Free energy of a mixed-spin Heisenberg cluster of six sites

Quantum spins a, b, c, d of size 2 and e, f of size 1/2 have H = ΣJ S·S′ = −2 (a·e + a·f + b·e + b·f + c·e + c·f + d·e + d·f). With ħ and Boltzmann's constant 1, bound F = −T ln Z at T = 5.

Bounds are rounded outwards (lower ones down, upper ones up), and the gaps between them come from the printed numbers.

There are 5⁴ × 2² = 2500 states. With X = S(S + 1) = 6 and 3/4, the means mₙ of Hⁿ over them are m₁ = 0, m₂ = ΣJ²XX′/3 = (8×4×(3/4)×6)/3 = 48 and, with no triangles, m₃ = −ΣJ³XX′/6 = −(−8×8×(3/4)×6)/6 = 48. Exact integer traces give the next ones as 6912, 20544, 1284864, 6273792.

Adding angular momenta, −2 e·(a + b + c + d) ≥ −8 and −2 f·(a + b + c + d) ≥ −8, so H ≥ −16. Likewise −2 e·(a + b + c + d) ≤ 9 and −2 f·(a + b + c + d) ≤ 9, so H ≤ 18.

Z/2500 is the mean over the spectrum of φ(x) = exp(−(1/5)x), whose derivatives alternate in sign. A Gauss, Radau or Lobatto rule replaces the spectrum by a few weighted nodes with the same first K moments. It fixes none, one or both of those two ends as nodes, and the others are the roots of an orthogonal polynomial. By Hermite's remainder it overestimates Z if it has a node at −16, and otherwise underestimates it.
K = 2: Radau gives (3/19) φ(−16) + (16/19) φ(3) ≈ 3.874 + 0.462, so F ≥ −46.455.
   Radau gives (27/31) φ(−8/3) + (4/31) φ(18) ≈ 1.4847 + 0.0035, so F ≤ −41.108.
K = 3: Lobatto gives (43/459) φ(−16) + 0.8323 φ(1/5) + (112/1513) φ(18) ≈ 2.298 + 0.800 + 0.002, so F ≥ −44.778.
   Gauss, from the roots of x² − x − 48, gives 0.5360 φ((1 − √193)/2) + 0.4640 φ((1 + √193)/2) ≈ 1.9457 + 0.1047, so F ≤ −42.710.
K = 4: Radau, from the roots of 14x² − 109x − 387, gives (95/1647) φ(−16) + 0.6810 φ(−2.649) + 0.2613 φ(10.43) ≈ 1.415 + 1.157 + 0.032, so F ≥ −43.906.
   Radau, from the roots of 43x² + 242x − 1304, gives 0.32542 φ(−8.9981) + 0.6298 φ(3.370) + (95/2123) φ(18) ≈ 1.9679 + 0.3210 + 0.0012, so F ≤ −43.263.
K = 5: Lobatto, from the roots of 27x² − 22x − 784, gives (11/270) φ(−16) + 0.49243 φ(−4.9966) + 0.43406 φ(5.8114) + (31/946) φ(18) ≈ 0.99947 + 1.33765 + 0.13576 + 0.00090, so F ≥ −43.649.
   Gauss, from the roots of 95x³ − 236x² − 13444x + 6768, gives 0.19799 φ(−10.987) + 0.6597 φ(0.4999) + 0.1423 φ(12.97) ≈ 1.782 + 0.597 + 0.011, so F ≤ −43.476.
K = 6: Radau, from the roots of 527x³ − 4108x² − 52788x + 114912, gives 0.025315 φ(−16) + 0.280968 φ(−8.03903) + 0.5840 φ(1.954) + 0.1097 φ(13.88) ≈ 0.6210 + 1.4025 + 0.3951 + 0.0068, so F ≥ −43.551.
   Radau, from the roots of 187x³ + 610x² − 20416x − 19264, gives 0.1554780 φ(−11.78459) + 0.609927 φ(−0.925250) + 0.2135 φ(9.448) + 0.02107 φ(18) ≈ 1.64159 + 0.73391 + 0.03227 + 0.00058, so F ≤ −43.514.

Twenty traces took 4 s. Gaps are relative to −T ln 2500 − F, which is 4.41 at the last row's midpoint, and K = 11 is skipped.
K | F ≥ | F ≤ | gap
6 | −43.551 | −43.514 | 0.84%
7 | −43.5362 | −43.5288 | 0.17%
8 | −43.5336 | −43.5321 | 0.034%
9 | −43.53295 | −43.53272 | 0.0052%
10 | −43.532843 | −43.532808 | 0.00079%
12 | −43.53282720 | −43.53282663 | 1.3×10⁻⁵%

The susceptibility has χT = tr M²e^(−H/T)/Z, with M = ΣSᶻ. The same rules bound that trace, on the spectrum weighted by M², and it is divided by the opposite bound on Z. The mean of M² over all states is ΣX/3 = 17/2, that of M²H is (2/9)ΣJXX′ = −16, and higher powers of H give 592, −1696, 101440, −105856. With K = 12:
T | F ≥ | F ≤ | χT ≥ | χT ≤
20 | −157.661 | −157.660 | 9.523 | 9.524
10 | −80.559 | −80.558 | 10.948 | 10.949
5 | −43.533 | −43.532 | 14.464 | 14.465
5/2 | −27.081 | −27.079 | 20.526 | 20.532
5/4 | −20.44 | −20.40 | 25.78 | 26.87